Temple's bound for H₅⁴⁺ as an uneven chain

Nuclei 1–5, each of charge 1, are fixed on the z axis at 0, 2.4, 3.6, 4.8 and 7.2. An electron in ℝ³, at distances r₁, …, r₅ from them, has H = −½Δ − 1/r₁ − … − 1/r₅ in atomic units. We enclose its ground energy E from a trial function's mean ⟨H⟩ and variance σ².

Bounds are rounded outwards (lower ones down, upper ones up), and gaps come from the printed numbers. Each basis's ⟨H⟩ and Eckart's numerator are rounded up, and ρ and Eckart's denominator down.

The point group D∞h makes the sites within {1,5} and {2,4} equivalent. The distances, which the sums use unrounded, are
site | to 1 | to 2 | to 3 | to 4 | to 5 | others' charge/distance, summed | ⟨H⟩ in its 1s orbital
1 | 0 | 2.4 | 3.6 | 4.8 | 7.2 | 1.04 | −1.53
2 | 2.4 | 0 | 1.2 | 2.4 | 4.8 | 1.88 | −2.19
3 | 3.6 | 1.2 | 0 | 1.2 | 3.6 | 2.22 | −2.39

The ground state has no node, so the group leaves it unchanged, and all trial functions below are invariant too. If ρ is at most the next level of that symmetry, then ⟨(H−E)(H−ρ)⟩ ≥ 0, so E ≥ ⟨H⟩ − σ²/(ρ − ⟨H⟩) once ⟨H⟩ < ρ. Birman–Schwinger with N Sturmian shells on each of the 5 sites and a bounded tail certifies these floors under the first three such levels:
N | lowest | second | third | time
2 | −3.33 | −2.74 | −2.39 | 30 ms
4 | −2.75 | −1.83 | −1.45 | 20 ms
6 | −2.65 | −1.66 | −1.21 | 30 ms
8 | −2.63 | −1.62 | −1.15 | 40 ms
12 | −2.62 | −1.60 | −1.14 | 90 ms
20 | −2.612 | −1.593 | −1.130 | 0.5 s
So take ρ = −1.6.

As a first trial function u, add up
5e^(−rᵢ²) + 3e^(−6rᵢ²) for i = 2,4;
2e^(−0.2r₃²) + 10e^(−r₃²) + 5e^(−6r₃²).
With T = −½Δ and V = T − H, normalized u has ⟨T⟩ = 0.970, ⟨V⟩ = 3.568, ‖Tu‖² = 2.6925, 2⟨Tu,Vu⟩ = 10.3402 and ⟨V²⟩ = 14.9366. So ⟨H⟩ is in [−2.599, −2.598] and σ² = ‖Hu‖² − ⟨H⟩² ≈ 2.6925 − 10.3402 + 14.9366 − 6.7503, from unrounded integrals, is at most 0.539, which gives E ≥ −2.599 − 0.539/0.998 ≥ −3.14.

Now give each site Gaussians with exponents 0.05×2.5ʲ, j = 0–31 for s, 1–10 for p, 1–6 for d and 2–4 for f, and keep their combinations of that symmetry; the interval integrals take 12 s. Temple uses the Ritz vector, and Lehmann's bound is Temple's maximized over the basis, which grows in j or in angular momentum, whichever gives the smaller σ². The split is the percentage of σ² within 0.08 of a site, from 0.08 to 0.8, and beyond 0.8 (uncertified).
basis | size | ⟨H⟩ | σ² ≤ | split | Temple | Lehmann | its gap/(−E)
s, j≤3 | 12 | −2.554 | 0.810 | 38/53/9 | −3.41 | −3.19 | 24%
s, j≤6 | 21 | −2.607 | 0.379 | 83/16/1 | −2.99 | −2.91 | 12%
s, j≤10 | 33 | −2.6084 | 0.0843 | 78/19/3 | −2.692 | −2.681 | 2.8%
s, j≤15 | 48 | −2.6084 | 0.0259 | 30/59/11 | −2.635 | −2.629 | 0.79%
sp, j≤15 | 68 | −2.61030 | 0.00923 | 76/19/5 | −2.6195 | −2.6191 | 0.34%
sp, j≤20 | 83 | −2.61030 | 0.00293 | 25/59/16 | −2.6133 | −2.6131 | 0.11%
spd, j≤20 | 101 | −2.610464 | 0.000742 | 96/3/1 | −2.61120 | −2.61119 | 0.028%
spd, j≤25 | 116 | −2.6104648 | 0.000107 | 70/23/7 | −2.610571 | −2.610563 | 0.0038%
spd, j≤31 | 134 | −2.6104648 | 3.93×10⁻⁵ | 18/63/19 | −2.610504 | −2.610498 | 0.0013%
spdf, j≤31 | 140 | −2.6104649 | 3.57×10⁻⁵ | 18/64/18 | −2.610501 | −2.610496 | 0.0012%
In the last row Temple's bound is 3.57×10⁻⁵/1.01 ≈ 3.5×10⁻⁵ under ⟨H⟩, and beats the Sturmian floor −2.612.

Raising the top exponent from 4.5×10⁶ to 4.4×10⁸ divides σ² by 6.9 and lifts Temple's bound by 0.00063, while the unrounded ⟨H⟩ moves by less than 10⁻⁹. A missing cusp costs variance in proportion to (charge × ψ)² at the site. The best ψ has |ψ| = 0.020 at {1,5}, |ψ| = 0.42 at {2,4} and |ψ| = 0.69 at {3}, which, counting every site, predicts shares of <1%, 43% and 57%; within 0.08 of the sites, the row spd, j≤20 has <1%, 43% and 57%.

Leaving out some of the 140 functions moves the two unrounded bounds as follows:
left out | ⟨H⟩ rises by | Lehmann falls by
j>10 | 5.3×10⁻⁶ | 0.060
exponents up to 0.125 | 1.2×10⁻⁵ | 2.6×10⁻⁵
p | 0.00015 | 0.0027
d | 0.00013 | 0.0017
f | 1.3×10⁻⁷ | 2.1×10⁻⁶
those on {1,5} | 0.00012 | 7.5×10⁻⁵
those on {2,4} | 0.023 | 0.19
those on {3} | 0.020 | 0.035

The second level's floor from N = 2, −2.74, is under E itself and can't serve as ρ. With ρ = −1.83 from N = 4, Temple's last gap would be 4.6×10⁻⁵ in place of 3.5×10⁻⁵. Ignoring symmetry, ρ couldn't exceed the first excited level, about −1.982 (uncertified), which would widen the gap at least 1.6-fold. Lehmann's method with two levels under ρ = −1.13 gives E ≥ −2.610486. Its floor for the second level of this symmetry, with the second Ritz value, puts that level in [−1.591232, −1.591206], which is [1.019232, 1.019280] above E. By Eckart's inequality, at most (⟨H⟩ − E)/(ρ − E) ≤ 2.2×10⁻⁵/1.01 ≤ 2.2×10⁻⁵ of the last Ritz vector's squared norm lies outside the true state. Altogether −2.610486 ≤ E ≤ −2.6104649.